Order of two Bloch levels at Γ in a rectangular lattice with plane group p2mm

A particle in the infinite continuum has H = −∇² + V, with

V = −0.4 C₁ + 0.3 C₂
C₁ = cos x
C₂ = cos x cos y

The coordinates are the phases bᵢ·r of the cell's reciprocal basis, so ∇² = ∂x² + 1.5∂y², with energies in units of ħ²b₁²/2m. Reciprocal vectors G = (h, j) have integer entries, and |G|² = h² + 1.5j².

At Bloch vector k = (0, 0), sector A is even under (x, y) → (−x, y) and (x, −y). Sector B is even under (x, −y), and odd under (−x, y). Bound their lowest levels, E_A and E_B, and Δ = E_B − E_A.

Bounds and percentage ranges are rounded outwards (lower limits down, upper ones up). Percentages, and bounds on Δ for this V, come from the printed numbers.

Term by term, V ≥ v = −(0.4×1 + 0.3×1) = −0.7.

Sector A has symmetrized waves of kinetic energy 0, 1, 1.5, …, of which six are needed.

function | kinetic energy t | mean square
f₁ = 1 | 0 | 1
f₂ = cos x | 1 | 1/2
f₃ = cos y | 1.5 | 1/2
f₄ = cos x cos y | 2.5 | 1/4
f₅ = cos 2x | 4 | 1/2
f₆ = cos 2x cos y | 5.5 | 1/4

C₁f₁ = f₂
C₂f₁ = f₄
Vf₁ = −0.4 f₂ + 0.3 f₄
C₁f₂ = (1/2) f₁ + (1/2) f₅
C₂f₂ = (1/2) f₃ + (1/2) f₆
Vf₂ = −0.2 f₁ + 0.15 f₃ − 0.2 f₅ + 0.15 f₆

So f₁ has energy θ = 0, and squared couplings (after normalization) w₂ = 0.4²/2 = 0.08 and w₄ = 0.3²/4 = 0.0225. Orthogonal to f₁ and f₂, H ≥ t + v ≥ 1.5 − 0.7 = 0.8. So E = −0.089 is a lower bound if the Schur complement of H − E on f₁ and f₂ is nonnegative. Each other function lowers that by at most the product of its couplings over t + v − E, which leaves [[a, b], [b, c]], with
a = 0.089 − 0.0225/1.889 ≥ 0.077
c = 0.5445 − 0.01125/0.889 − 0.02/3.389 − 0.005625/4.889 ≥ 0.5247
b = −0.2
As a > 0 and ac ≥ b², E_A ≥ −0.089. From above, f₁ + u f₂ has energy (−0.4 u + 0.5 u²)/(1 + 0.5 u²), and u = 0.37 gives E_A ≤ −0.074.

Sector B starts at t = 1, 2.5, 4, …, of which six are needed.

function | t | mean square
g₁ = sin x | 1 | 1/2
g₂ = sin x cos y | 2.5 | 1/4
g₃ = sin 2x | 4 | 1/2
g₄ = sin 2x cos y | 5.5 | 1/4
g₅ = sin 3x | 9 | 1/2
g₆ = sin 3x cos y | 10.5 | 1/4

C₁g₁ = (1/2) g₃
C₂g₁ = (1/2) g₄
Vg₁ = −0.2 g₃ + 0.15 g₄
C₁g₃ = (1/2) g₁ + (1/2) g₅
C₂g₃ = (1/2) g₂ + (1/2) g₆
Vg₃ = −0.2 g₁ + 0.15 g₂ − 0.2 g₅ + 0.15 g₆

Here θ = 1, and w₃ = 0.2² = 0.04 and w₄ = 0.15²/2 = 0.01125. Keeping g₁ and g₃, with E = 0.9836 below 2.5 − 0.7:
a = 0.0164 − 0.01125/3.8164 ≥ 0.01345
c = 3.0164 − 0.01125/0.8164 − 0.04/7.3164 − 0.01125/8.8164 ≥ 2.99587
b = −0.2
As a > 0 and ac ≥ b², E_B ≥ 0.9836. From above, g₁ + u g₃ has energy (1 − 0.4 u + 4 u²)/(1 + u²), and u = 0.066 gives E_B ≤ 0.9868.

So far 1.0576 ≤ Δ ≤ 1.0758, which already puts A lower. Now let P project on a sector's n functions of least kinetic energy, listed above or not. Ritz's upper bound ignores the rest. Schur's lower bound keeps the couplings to them, but lowers V to −0.7 among them. Aronszajn's lowers W = V + 0.7 ≥ 0 to WP(PWP)⁻¹PW, and also bounds the second level, which Temple's inequality needs.

sector | n | Ritz (upper) | Schur | Aronszajn | Temple | (upper − best lower)/splitting | time
A | 1 | 0.00 | −0.18 | −0.15 | −0.19 | 14% | 4 ms
A | 3 | −0.075 | −0.089 | −0.088 | −0.100 | 1.2% | 3 ms
A | 7 | −0.0855923 | −0.0856004 | −0.0856002 | −0.0856505 | 0.00074% | 3 ms
B | 1 | 1.000 | 0.979 | 0.980 | 0.935 | 1.9% | 3 ms
B | 3 | 0.9867 | 0.9836 | 0.9837 | 0.9788 | 0.28% | 4 ms
B | 7 | 0.984123 | 0.984105 | 0.984106 | 0.984026 | 0.0016% | 4 ms

Hence 1.0696983 ≤ Δ ≤ 1.0697232, and A is lower. Among all the levels at this k (uncertified), E_A is band 1 and E_B is band 2.

First-order perturbation theory gives Δ = 1. Second order gives 0 − 0.08/1 − 0.0225/2.5 ≈ −0.0890000 for A, which is provably too low, by about 0.32% of |Δ|. For B it gives 1 − 0.04/3 − 0.01125/4.5 ≈ 0.9841667, which is provably too high, by 0.0040% to 0.0057% of |Δ|.

By Hellmann–Feynman, ⟨C⟩ is a level's slope in that term's amplitude. Every term has mean 0 in f₁ and g₁. The means in the converged states are uncertified, and the last column is proved.

term | mean in state A | in state B | Δ without the term
C₁ | 0.36 | 0.07 | [1.00, 1.01]
C₂ | −0.07 | −0.02 | [1.06, 1.07]